Bounding H² instead of H: the XYZ model on an open chain of three sites

Each site has a spin ½ with Pauli matrices X, Y, Z, and a string is a product of these. Enclose the lowest eigenvalue E₀ of
  (a) H = 2X₁X₂ + X₂X₃ + Y₁Y₂ + 3Y₂Y₃ + 4Z₁Z₂ + 2Z₂Z₃
  (b) H = X₁X₂ + X₂X₃ − 3Y₁Y₂ − 3Y₂Y₃ + 3Z₁Z₂ + 3Z₂Z₃
  (c) H = 3X₁X₂ + 3X₂X₃ + Y₁Y₂ + Y₂Y₃ + Z₁Z₂ + Z₂Z₃

Bounds are rounded outwards (lower ones down, upper ones up). Percentages come from the rounded numbers as printed.

(a) A sum Σ aP of mutually anticommuting strings squares to Σ a², so it is at least −√(Σ a²). Splitting the terms into such groups,
  2X₁X₂ + 2Z₂Z₃ ≥ −√(4 + 4) = −2√2
  4Z₁Z₂ + 3Y₂Y₃ ≥ −√(16 + 9) = −5
  Y₁Y₂ + X₂X₃ ≥ −√(1 + 1) = −√2
and E₀ ≥ −5 − 3√2 ≥ −9.2427.

In H², only commuting pairs leave cross terms:
  2(2X₁X₂)(X₂X₃) = 4X₁X₃
  2(2X₁X₂)(Y₁Y₂) = −4Z₁Z₂
  2(2X₁X₂)(4Z₁Z₂) = −16Y₁Y₂
  2(X₂X₃)(3Y₂Y₃) = −6Z₂Z₃
  2(X₂X₃)(2Z₂Z₃) = −4Y₂Y₃
  2(Y₁Y₂)(3Y₂Y₃) = 6Y₁Y₃
  2(Y₁Y₂)(4Z₁Z₂) = −8X₁X₂
  2(3Y₂Y₃)(2Z₂Z₃) = −12X₂X₃
  2(4Z₁Z₂)(2Z₂Z₃) = 16Z₁Z₃
So H² = 35 + 4X₁X₃ − 4Z₁Z₂ − 16Y₁Y₂ − 6Z₂Z₃ − 4Y₂Y₃ + 6Y₁Y₃ − 8X₁X₂ − 12X₂X₃ + 16Z₁Z₃.

Grouping again,
  −8X₁X₂ − 6Z₂Z₃ + 6Y₁Y₃ ≤ √(64 + 36 + 36) = 2√34
  −4Z₁Z₂ + 4X₁X₃ − 4Y₂Y₃ ≤ √(16 + 16 + 16) = 4√3
  −16Y₁Y₂ − 12X₂X₃ + 16Z₁Z₃ ≤ √(256 + 144 + 256) = 4√41
Thus H² ≤ 35 + 4√3 + 2√34 + 4√41 and E₀ ≥ −8.8996.

For an upper bound, take the state (unnormalized, with Z = 1 on ↑):
  2|↑↓↓⟩ − 5|↓↑↓⟩ + 2|↓↓↑⟩ on sites 1, 2 and 3, with ⟨X₁X₂⟩ = ⟨Y₁Y₂⟩ = ⟨X₂X₃⟩ = ⟨Y₂Y₃⟩ = −20/33, ⟨Z₁Z₂⟩ = ⟨Z₂Z₃⟩ = −25/33
This gives ⟨H⟩ = 2·(−20/33) − 20/33 − 20/33 + 3·(−20/33) + 4·(−25/33) + 2·(−25/33) = −290/33 ≤ −8.7878.

Hence −8.8996 ≤ E₀ ≤ −8.7878, a gap of 1.3% of the trial energy's depth below the spectrum's mean (at 0). Numerically (uncertified) E₀ ≈ −8.8176, so the lower bound has 73% of the slack.

(b) Grouping the terms,
  3Z₁Z₂ − 3Y₂Y₃ ≥ −√(9 + 9) = −3√2
  −3Y₁Y₂ + 3Z₂Z₃ ≥ −√(9 + 9) = −3√2
  X₁X₂ + X₂X₃ ≥ −2 (term by term)
and E₀ ≥ −2 − 6√2 ≥ −10.4853.

The cross terms are
  2(X₁X₂)(X₂X₃) = 2X₁X₃
  2(X₁X₂)(−3Y₁Y₂) = 6Z₁Z₂
  2(X₁X₂)(3Z₁Z₂) = −6Y₁Y₂
  2(X₂X₃)(−3Y₂Y₃) = 6Z₂Z₃
  2(X₂X₃)(3Z₂Z₃) = −6Y₂Y₃
  2(−3Y₁Y₂)(−3Y₂Y₃) = 18Y₁Y₃
  2(−3Y₁Y₂)(3Z₁Z₂) = 18X₁X₂
  2(−3Y₂Y₃)(3Z₂Z₃) = 18X₂X₃
  2(3Z₁Z₂)(3Z₂Z₃) = 18Z₁Z₃
So H² = 38 + 2X₁X₃ + 6Z₁Z₂ − 6Y₁Y₂ + 6Z₂Z₃ − 6Y₂Y₃ + 18Y₁Y₃ + 18X₁X₂ + 18X₂X₃ + 18Z₁Z₃. Shifting H cancels X₁X₂ and X₂X₃: (H − 9)² = 119 + 2X₁X₃ − 48Z₁Z₂ + 48Y₁Y₂ − 48Z₂Z₃ + 48Y₂Y₃ + 18Y₁Y₃ + 18Z₁Z₃.

Grouping again,
  −48Z₁Z₂ + 2X₁X₃ + 48Y₂Y₃ ≤ √(2304 + 4 + 2304) = 2√1153
  48Y₁Y₂ − 48Z₂Z₃ ≤ √(2304 + 2304) = 48√2
  18Z₁Z₃ + 18Y₁Y₃ ≤ 36 (term by term)
Thus (H − 9)² ≤ 155 + 48√2 + 2√1153 and E₀ ≥ −8.0527.

For an upper bound, take the state:
  2|↑↑↑⟩ − |↑↓↑⟩ − 3|↑↓↓⟩ − 7|↓↑↓⟩ − 3|↓↓↑⟩ on sites 1, 2 and 3, with ⟨X₁X₂⟩ = ⟨X₂X₃⟩ = 5/12, ⟨Y₁Y₂⟩ = ⟨Y₂Y₃⟩ = 3/4, ⟨Z₁Z₂⟩ = ⟨Z₂Z₃⟩ = −23/36
This gives ⟨H⟩ = 5/12 + 5/12 − 3·(3/4) − 3·(3/4) + 3·(−23/36) + 3·(−23/36) = −15/2 = −7.5.

Hence −8.0527 ≤ E₀ ≤ −7.5, a gap of 7.4% of the trial energy's depth below the spectrum's mean (at 0). Numerically E₀ ≈ −7.5440, so the lower bound has 92% of the slack.

(c) Grouping the terms,
  3X₁X₂ + Z₂Z₃ ≥ −√(9 + 1) = −√10
  Z₁Z₂ + Y₂Y₃ ≥ −√(1 + 1) = −√2
  Y₁Y₂ + 3X₂X₃ ≥ −√(1 + 9) = −√10
and E₀ ≥ −√2 − 2√10 ≥ −7.7388.

The cross terms are
  2(3X₁X₂)(3X₂X₃) = 18X₁X₃
  2(3X₁X₂)(Y₁Y₂) = −6Z₁Z₂
  2(3X₁X₂)(Z₁Z₂) = −6Y₁Y₂
  2(3X₂X₃)(Y₂Y₃) = −6Z₂Z₃
  2(3X₂X₃)(Z₂Z₃) = −6Y₂Y₃
  2(Y₁Y₂)(Y₂Y₃) = 2Y₁Y₃
  2(Y₁Y₂)(Z₁Z₂) = −2X₁X₂
  2(Y₂Y₃)(Z₂Z₃) = −2X₂X₃
  2(Z₁Z₂)(Z₂Z₃) = 2Z₁Z₃
So H² = 22 + 18X₁X₃ − 6Z₁Z₂ − 6Y₁Y₂ − 6Z₂Z₃ − 6Y₂Y₃ + 2Y₁Y₃ − 2X₁X₂ − 2X₂X₃ + 2Z₁Z₃.

Grouping again,
  −2X₁X₂ + 2Z₁Z₃ ≤ √(4 + 4) = 2√2
  −6Z₁Z₂ + 18X₁X₃ − 6Y₂Y₃ ≤ √(36 + 324 + 36) = 6√11
  −6Y₁Y₂ − 6Z₂Z₃ ≤ √(36 + 36) = 6√2
  −2X₂X₃ + 2Y₁Y₃ ≤ √(4 + 4) = 2√2
Thus H² ≤ 22 + 10√2 + 6√11 and E₀ ≥ −7.4862.

For an upper bound, take the state:
  |↑↑↑⟩ − 2|↑↓↓⟩ + 3|↓↑↓⟩ − 2|↓↓↑⟩ on sites 1, 2 and 3, with ⟨X₁X₂⟩ = ⟨X₂X₃⟩ = −8/9, ⟨Y₁Y₂⟩ = ⟨Z₁Z₂⟩ = ⟨Y₂Y₃⟩ = ⟨Z₂Z₃⟩ = −4/9
This gives ⟨H⟩ = 3·(−8/9) + 3·(−8/9) − 4/9 − 4/9 − 4/9 − 4/9 = −64/9 ≤ −7.1111.

Hence −7.4862 ≤ E₀ ≤ −7.1111, a gap of 5.3% of the trial energy's depth below the spectrum's mean (at 0). Numerically E₀ ≈ −7.1231, so the lower bound has 97% of the slack.